Three-index conditions on a few orbitals: CNCO with C1–N at 1.6 Å, (5e, 5o)

The model geometry is planar Cs, with these bond lengths in Å: C1–O 1.17; C1–N 1.35; C2–N 1.19. Angles: O–C1–N 132°, C2–N–C1 165°. Dihedral: O–C1–N–C2 180°. From there C1–N is set to 1.6 Å, the pieces moving rigidly. H is the Coulomb Hamiltonian of 5 electrons in the 5 natural orbitals of a ²A′ CASSCF/cc-pVDZ solution, with 11 inner orbitals (10 a′, 1 a″) kept full. This finite model is defined by its integrals in double precision, and its lower bounds say nothing about the continuum.

Orbitals (Cs labels; main atomic weights):
1 (a′): σ(C1–N); N 2p 39%, C1 2p 23%, C1 2s 20%
2 (a″): π(C1–O); O 2p 66%, C1 2p 33%
3 (a′): mixed; C1 2p 42%, C1 2s 30%
4 (a″): π*(C1–O); C1 2p 62%, O 2p 33%
5 (a′): σ*(C1–N); C1 2p 49%, N 2p 17%, N 2s 12%

The determinant Φ with occupations |22100⟩ and unpaired spins up lies at −204.9349 hartree. E is H's lowest doublet eigenvalue, in millihartree (mEh) from there, and −E will be called the correlation energy. On which orbitals must T1 and T2′ be imposed to mend the DQG lower bound?

Energy bounds are rounded outwards (lower ones down, upper ones up). The gaps and percentages that follow come from the printed numbers.

⟨H⟩ is linear in the one- and two-electron density matrices (the moments), so its minimum under conditions that every state obeys is a lower bound, here certified in interval arithmetic. The minimizing moments are called the optimum. With annihilators a, occupations n = a†a and their total N, ⟨B†B⟩ ≥ 0 for any linear combination B of monomials aa (D), a†a† (Q) or a†a (G). For aaa (T1) or a†aa (T2), the three-electron terms cancel in ⟨B†B + BB†⟩ ≥ 0. T2′ is ⟨B†B + CC†⟩ ≥ 0, where C is of type a†aa and B adds single annihilators to it. With S_z = S = 1/2, the sum rules are ⟨X(N↑ − 3)⟩ = ⟨X(N↓ − 2)⟩ = ⟨XS₊⟩ = 0 for X = 1 or a†a.

Full CI (39 ²A′ functions) gives a state Ψ with the leading weights |22100⟩ 0.950, |20120⟩ 0.031, |02102⟩ 0.0065, |21110⟩ 0.0041, |12101⟩ 0.0025, |02201⟩ 0.0022 and occupations 1.976, 1.931, 1.001, 0.069, 0.022. Ψ proves E ≤ −56.3559 and is numerically exact, so a lower bound's gap to that is its own slack. DQG gives E ≥ −58.56 in 0.09 s, a gap of 2.2041 mEh, or 3.9% of the correlation energy.

Restricted to k orbitals, T1 and T2′ are matrices with one row for each operator, or C(2k,3) + 2k C(2k,2) + 2k rows. The DQG optimum, with (uncertified) occupations 1.975, 1.930, 0.999, 0.074, 0.023, violates them by over 10⁻⁵ on 2 of the 10 pairs, 10 of the 10 triples and 5 of the 5 quadruples of orbitals. An eigenvalue is the least value of a condition's mean square over B with coefficients of norm 1. Each line below adds the conditions on one of the most violated sets to DQG, or on all sets of a size at once, as separate matrices.
orbitals | rows | lowest eigenvalue | E ≥ | DQG gap closed
{3,5} | 32 | −0.00062 | −58.55 | 0.5%
{2,4} | 32 | −0.00033 | −58.52 | 1.8%
{1,2,3} | 116 | −0.0025 | −58.44 | 5.4%
{1,3,5} | 116 | −0.0021 | −58.165 | 18%
{1,2,5} | 116 | −0.0017 | −58.52 | 1.8%
{1,2,3,4} | 288 | −0.0040 | −57.642 | 42%
{1,2,4,5} | 288 | −0.0037 | −57.811 | 34%
{2,3,4,5} | 288 | −0.0033 | −57.961 | 27%
{1,2,3,5} | 288 | −0.0030 | −57.556 | 46%
all pairs | 320 | – | −58.52 | 1.8%
all triples | 1160 | – | −57.881 | 31%
all quadruples | 1440 | – | −56.835 | 78%

Now grow the best of those quadruples, 1 [σ(C1–N)], 2 [π(C1–O)], 3 [mixed] and 5 [σ*(C1–N)], by adding each time the orbital that exposes the lowest eigenvalue. The DQG optimum violates T1 on the set. Take B₁ = a₃↓a₂↓a₁↑ and B₂ = a₃↓a₃↑a₂↓ (braces are anticommutators).
rounded mean of | Ψ | DQG
{B₁†, B₁} = n₁↑n₂↓n₃↓ + (1−n₁↑)(1−n₂↓)(1−n₃↓) = 1 − n₁↑ − n₂↓ − n₃↓ + n₁↑n₂↓ + n₁↑n₃↓ + n₂↓n₃↓ | 0.0025 | 0.0024
{B₂†, B₂} = n₂↓n₃↑n₃↓ + (1−n₂↓)(1−n₃↑)(1−n₃↓) | 0.0027 | 0.0006
{B₁†, B₂} = −[n₂↓n₃↓ − (1−n₂↓)(1−n₃↓)]a†₁↑a₃↑ = (1 − n₂↓ − n₃↓)a†₁↑a₃↑ | −0.0021 | −0.0021
In the last column the cross term's size exceeds the Cauchy–Schwarz limit √(0.0024×0.0006) = 0.0012. For B = B₁ + B₂, ⟨B†B + BB†⟩ = 0.0024 + 0.0006 − 2×0.0021 = −0.0012, against 0.0010 in Ψ.
The DQG optimum violates T2′ on the set. Take B₁ = a†₃↑a₅↑a₂↓ and B₂ = a†₂↑a₅↑a₁↓.
rounded mean of | Ψ | DQG
{B₁†, B₁} = n₂↓(1−n₃↑)n₅↑ + (1−n₂↓)n₃↑(1−n₅↑) = n₃↑ − n₂↓n₃↑ + n₂↓n₅↑ − n₃↑n₅↑ | 0.0351 | 0.0331
{B₂†, B₂} = n₁↓(1−n₂↑)n₅↑ + (1−n₁↓)n₂↑(1−n₅↑) | 0.0011 | −0.0003
{B₁†, B₂} = [n₅↑ + (1−n₅↑)]a†₂↑a†₂↓a₃↑a₁↓ = a†₂↑a†₂↓a₃↑a₁↓ | −0.0030 | −0.0049
The last column's −0.0003 for B₂ is already impossible, and the cross term makes it worse. For B = B₁ + 4B₂, ⟨B†B + BB†⟩ = 0.0331 − 16×0.0003 − 8×0.0049 = −0.0109, against 0.0287 in Ψ. With 288 rows on {1,2,3,5} (0.3 s), E ≥ −57.556: 46% of the DQG gap is closed.

Orbital 4 [π*(C1–O)] comes last. The previous optimum violates T1 on the enlarged set. Take B₁ = a₄↓a₃↑a₁↓ and B₂ = a₄↓a₂↓a₂↑.
rounded mean of | Ψ | optimum
{B₁†, B₁} = n₁↓n₃↑n₄↓ + (1−n₁↓)(1−n₃↑)(1−n₄↓) = 1 − n₁↓ − n₃↑ − n₄↓ + n₁↓n₃↑ + n₁↓n₄↓ + n₃↑n₄↓ | 0.0348 | 0.0327
{B₂†, B₂} = n₂↑n₂↓n₄↓ + (1−n₂↑)(1−n₂↓)(1−n₄↓) | 0.0004 | 0.0000
{B₁†, B₂} = [n₄↓ + (1−n₄↓)]a†₁↓a†₃↑a₂↓a₂↑ = a†₁↓a†₃↑a₂↓a₂↑ | −0.0030 | −0.0037
In the last column B₂ has a mean square of about zero, which by Cauchy–Schwarz leaves no room for such a cross term. For B = B₁ + 6B₂, ⟨B†B + BB†⟩ = 0.0327 + 36×0.0000 − 12×0.0037 = −0.0117, against 0.0132 in Ψ.
The previous optimum violates T2′ on the enlarged set. Take B₁ = a†₃↑a₄↓a₃↓, B₂ = a†₅↑a₄↓a₁↓ and B₃ = a†₄↑a₄↓a₂↓.
rounded mean of | Ψ | optimum
{B₁†, B₁} = (1−n₃↑)n₃↓n₄↓ + n₃↑(1−n₃↓)(1−n₄↓) = n₃↑ − n₃↑n₃↓ − n₃↑n₄↓ + n₃↓n₄↓ | 0.9585 | 0.9591
{B₂†, B₂} = n₁↓n₄↓(1−n₅↑) + (1−n₁↓)(1−n₄↓)n₅↑ | 0.0432 | 0.0399
{B₃†, B₃} = n₂↓(1−n₄↑)n₄↓ + (1−n₂↓)n₄↑(1−n₄↓) | 0.0032 | 0.0027
{B₁†, B₂} = −[n₄↓ + (1−n₄↓)]a†₃↓a†₅↑a₃↑a₁↓ = −a†₃↓a†₅↑a₃↑a₁↓ | −0.0413 | −0.0464
{B₁†, B₃} = −[n₄↓ + (1−n₄↓)]a†₃↓a†₄↑a₃↑a₂↓ = −a†₃↓a†₄↑a₃↑a₂↓ | −0.0509 | −0.0510
{B₂†, B₃} = −[n₄↓ + (1−n₄↓)]a†₁↓a†₄↑a₅↑a₂↓ = −a†₁↓a†₄↑a₅↑a₂↓ | −0.0015 | −0.0034
For B = B₁ + 2B₂ + 13B₃, the last column gives ⟨B†B + BB†⟩ = 0.9591 + 4×0.0399 + 169×0.0027 − 4×0.0464 − 26×0.0510 − 52×0.0034 = −0.1134, against 0.1055 in Ψ. With 580 rows on {1,2,3,4,5} (0.9 s), E ≥ −56.3583: 99.9% of the DQG gap is closed, and 0.0024 mEh (0.0043% of the correlation energy) is left.

Leaving one orbital out loses part of the full gain, from DQG to T1 and T2′ on all orbitals:
orbital | occupation in Ψ | E ≥ | share of the full gain lost
1 [σ(C1–N)] | 1.976 | −57.961 | 73%
2 [π(C1–O)] | 1.931 | −57.644 | 58%
3 [mixed] | 1.001 | −57.811 | 66%
4 [π*(C1–O)] | 0.069 | −57.556 | 54%
5 [σ*(C1–N)] | 0.022 | −57.642 | 58%